Weighted clusters for the spin-1/2 Heisenberg model on the bilayer Union Jack lattice, J = (1, 1, 1, 1)

Spins 1/2 sit on the infinite bilayer Union Jack lattice. Its 2D cell has four sites (A1, A2, B1, B2), and A1(1,0) is A1 shifted by (1,0) cells. Each cell's 14 bonds form four symmetry classes:
class 1, J₁ = 1: A1–A1(1,0), A1–A1(0,1), A2–A2(1,0), A2–A2(0,1) (in a layer, making separate nets)
class 2, J₂ = 1: A1–B1, A1–B1(−1,0), A1–B1(0,−1), A1–B1(−1,−1), A2–B2, A2–B2(−1,0), A2–B2(0,−1), A2–B2(−1,−1) (in a layer, making separate nets)
class 3, J₃ = 1: A1–A2 (rungs, making dimers)
class 4, J₄ = 1: B1–B2 (rungs, making dimers)
H = Σ J Sᵢ·Sⱼ counts each bond once, with ħ = 1. Bound the ground-state energy per site, e.

Bounds are rounded outwards (lower ones down, upper ones up). Unless stated otherwise, gaps and percentages come from the printed numbers.

Let c₁, c₂, c₃, c₄ be the means of ⟨S·S⟩ over each class. Then e = c₁ + 2c₂ + 0.25 c₃ + 0.25 c₄. Adding angular momenta shows 4c₂ + c₄ ≥ −7/4 on a five-arm star (B1, A1, B2, A1(1,0), A1(0,1), A1(1,1)) and 4c₁ + 4c₂ + c₃ ≥ −11/4 on a nine-arm star. Multiplying by 0.25 and 0.25 and summing gives e ≥ −1.1250.

Any state bounds e from above. These repeat a unit along the given cell vectors, perhaps with commuting or disjoint gates on top, so that interval arithmetic can evaluate them on the infinite lattice.
optimized unit | repeated by | e ≤
eight unentangled spins | (1,1) (1,−1) | −0.5 + 10⁻⁶
eight spins with 28 commuting gates exp(−iθSᶻSᶻ), one a bond, in local axes | (1,1) (1,−1) | −0.6292
one 16-site cluster | (2,−2) (1,1) | −0.6168
one 16-site cluster joined by four 4-site gates | (2,−2) (1,1) | −0.6515

For Anderson's cluster bound, spread one cell's total couplings, 4 for c₁, 8 for c₂, 1 for c₃ and 1 for c₄, over the matching terms in a cluster, to make an operator W. Averaged over its symmetry copies, ⟨W⟩ = 4e in the ground state, so e ≥ λ/4 for its lowest eigenvalue λ. The weights can be tuned, and other terms added with weights that cancel over equivalent places, since neither changes that average. These are six of 45 clusters tried with tuned weights, each the best trade-off of bound and simplicity in its size range, except III, picked as a weaker contrast:
I, B1 with its five neighbours and one further site: B1, A1, A1(1,1), A1(1,0), A1(0,1), B2, A2
II, a class-2 bond with seven of its ten neighbours: A1, B1, A2, B2, A1(1,1), A1(1,0), A1(0,1), B1(−1,0), B1(0,−1)
III, a class-4 bond with its eight neighbours: B1, B2, A1, A2, A1(1,0), A1(0,1), A2(1,0), A2(0,1), A1(1,1), A2(1,1)
IV, a class-2 bond with nine of its ten neighbours: A1, B1, A2, B2, A1(1,1), A1(1,0), A1(0,1), B1(−1,0), B1(0,−1), A1(−1,0), A1(0,−1)
V, a class-2 bond with its ten neighbours and one further site: A1, B1, A2, B2, A1(1,1), A1(1,0), A1(0,1), B1(−1,−1), B1(−1,0), B1(0,−1), A1(−1,0), A1(0,−1), B2(−1,−1)
VI, a class-2 bond with its ten neighbours and four further sites: A1, B1, A2, B2, A1(1,1), A1(1,0), A1(0,1), B1(−1,−1), B1(−1,0), B1(0,−1), A1(−1,0), A1(0,−1), A1(−1,−1), B2(−1,−1), A1(1,−1), A1(−1,1)

The table has certified lower bounds on e, with the number of free weights in brackets. The gap is from a row's best bound to the best trial state's energy, relative to that energy's magnitude, 0.6515.
cluster | sites | bonds by class | equal weights | tuned weights | added pair terms | added four-site terms | gap | seconds
I | 7 | 4+5+1+1 | −1.0072 | −0.8618 (4) | −0.8527 (8) | −0.8487 (25) | 30% | 0.1
II | 9 | 4+9+1+1 | −0.9821 | −0.8229 (6) | −0.8175 (12) | −0.8007 (62) | 23% | 1
III | 10 | 8+8+4+1 | −0.8487 | none free | none free | none free | 30% | 0.2
IV | 11 | 6+11+1+1 | −0.9883 | −0.7777 (8) | −0.7636 (19) | −0.7505 (172) | 15% | 24
V | 13 | 6+15+1+2 | −0.9355 | −0.7544 (12) | −0.7407 (33) | not run | 14% | 5
VI | 16 | 12+18+1+2 | −0.8729 | −0.7510 (8) | −0.7343 (26) | not run | 13% | 27
On VI, tuned weights close 55% of the gap from −0.8729 and added pair terms 7.5%. The 9 sites of II beat the 10 of III by 0.048.

Number the sites of V from 1 to 13. Each row's terms share its weight evenly.
for | terms | equal weight | mean in a ground state of that W | tuned weight
c₁ | 1–6, 1–7 | 4/3 | −0.148 | 1.97
c₁ | 1–11, 1–12 | 4/3 | −0.065 | 1.82
c₁ | 5–6, 5–7 | 4/3 | −0.434 | 0.21
c₂ | 1–2 | 8/15 | −0.261 | 1.43
c₂ | 1–8 | 8/15 | −0.181 | 1.15
c₂ | 1–9, 1–10 | 16/15 | −0.010 | 1.71
c₂ | 2–5 | 8/15 | −0.093 | 0.37
c₂ | 2–6, 2–7 | 16/15 | −0.042 | 1.41
c₂ | 3–4 | 8/15 | −0.313 | 0.04
c₂ | 3–13 | 8/15 | −0.253 | 0.03
c₂ | 6–10, 7–9 | 16/15 | −0.323 | 0.53
c₂ | 8–11, 8–12 | 16/15 | −0.210 | 0.82
c₂ | 9–11, 10–12 | 16/15 | −0.558 | 0.51
c₃ | 1–3 | 1 | −0.493 | 1
c₄ | 2–4 | 0.5 | −0.594 | 0.69
c₄ | 8–13 | 0.5 | −0.567 | 0.31
Equal weights let c₂ be −0.558 on 9–11 but −0.010 on the equivalent 1–9. Tuning gives these two terms the weights 0.26 and 0.86, and both means become −0.183 in a mixture of the tuned W's lowest states. For total Sᶻ = 1/2, 3/2, 5/2, 7/2, 9/2, W's lowest levels are −3.0182, −3.0172, −2.9680, −2.8861, −2.5534, and no other sector goes below the least of them. With these rounded weights, interval Cholesky factorization proves W ≥ −3.0182, so e ≥ −0.7546. The table's −0.7544 comes from a separate certificate, with the weights tuned to seven decimals.

That optimum still tells apart operators that the lattice makes equivalent. Added terms equalize the sets (a), (b) and (c) in turn, each the best of up to four tried, using 13 of the 21 further free weights.
set | added terms | mean just before its turn | weight
(a) | S·S on 2–11, 2–12 | −0.034 | 0.187
(a) | S·S on 5–9, 5–10 | −0.227 | −0.172
(a) | S·S on 6–8, 7–8 | −0.042 | −0.038
(a) | S·S on 6–9, 7–10 | −0.105 | −0.004
(a) | S·S on 9–12, 10–11 | −0.088 | 0.027
(b) | S·S on 2–8 | 0.121 | −0.305
(b) | S·S on 4–13 | 0.145 | 0.135
(b) | S·S on 9–10 | 0.195 | 0.17
(c) | S·S on 1–4 | 0.131 | −0.023
(c) | S·S on 1–13 | 0.134 | −0.053
(c) | S·S on 2–3 | 0.121 | 0.055
(c) | S·S on 3–8 | 0.127 | 0.188
(c) | S·S on 3–9, 3–10 | 0.136 | 0.14
(c) | S·S on 4–5 | 0.144 | 0.104
(c) | S·S on 4–6, 4–7 | 0.100 | −0.131
(c) | S·S on 11–13, 12–13 | 0.094 | −0.28
The 16 earlier weights are now 1.994, 1.832, 0.174, 1.424, 1.013, 1.815, 0.546, 1.428, 0.128, 0.159, 0.462, 0.615, 0.41, 1, 0.753, 0.247. With this rounding, W ≥ −2.9723, so e ≥ −0.7431, a gain of 0.0115. With unrounded weights, the three steps bring 56%, 30% and 14% of the gain. The table's −0.7407 comes from a separate certificate, with all 33 free weights tuned to seven decimals.

The best lower bound is the table's entry for VI with added pair terms, whose certificate isn't printed. So −0.7343 ≤ e ≤ −0.6515, which is 0.1515 to 0.2343 below the unentangled state's −0.5. Diagonalizing 20 sites with periods (2,−1) (1,2) gives an uncertified −0.6477, which the upper bound rules out for the infinite lattice.
uncertified mean | optimum of cluster VI | best trial state | difference × coefficient in e
c₁ | −0.1781 | −0.1000 | 0.0781
c₂ | −0.1696 | −0.1750 | −0.0108
c₃ | −0.3633 | −0.3645 | −0.0003
c₄ | −0.5043 | −0.4417 | 0.0157
The last column adds up to 0.0827, which differs from cluster VI's gap of 0.0828 owing to rounding.

Retuning cluster V, without added terms, at other values of J₄ gives these bounds, beside its uncertified means:
J₄ | e ≥ | c₁ | c₂ | c₃ | c₄
0.25 | −0.6726 | −0.10 | −0.23 | −0.34 | −0.32
0.5 | −0.6956 | −0.12 | −0.22 | −0.35 | −0.41
0.75 | −0.7233 | −0.14 | −0.20 | −0.36 | −0.47
1.25 | −0.7881 | −0.19 | −0.17 | −0.38 | −0.56
1.5 | −0.8240 | −0.21 | −0.15 | −0.39 | −0.59
2 | −0.9007 | −0.24 | −0.12 | −0.40 | −0.64
Used as a trial state at another J₄, the original ground state has energy e + (0.25 c₄)(J₄ − 1), which can't be below that row's bound. Since e ≤ −0.6515, J₄ = 0.25 gives c₄ ≤ (−0.6726 + 0.6515)/(−0.1875) ≤ 0.113.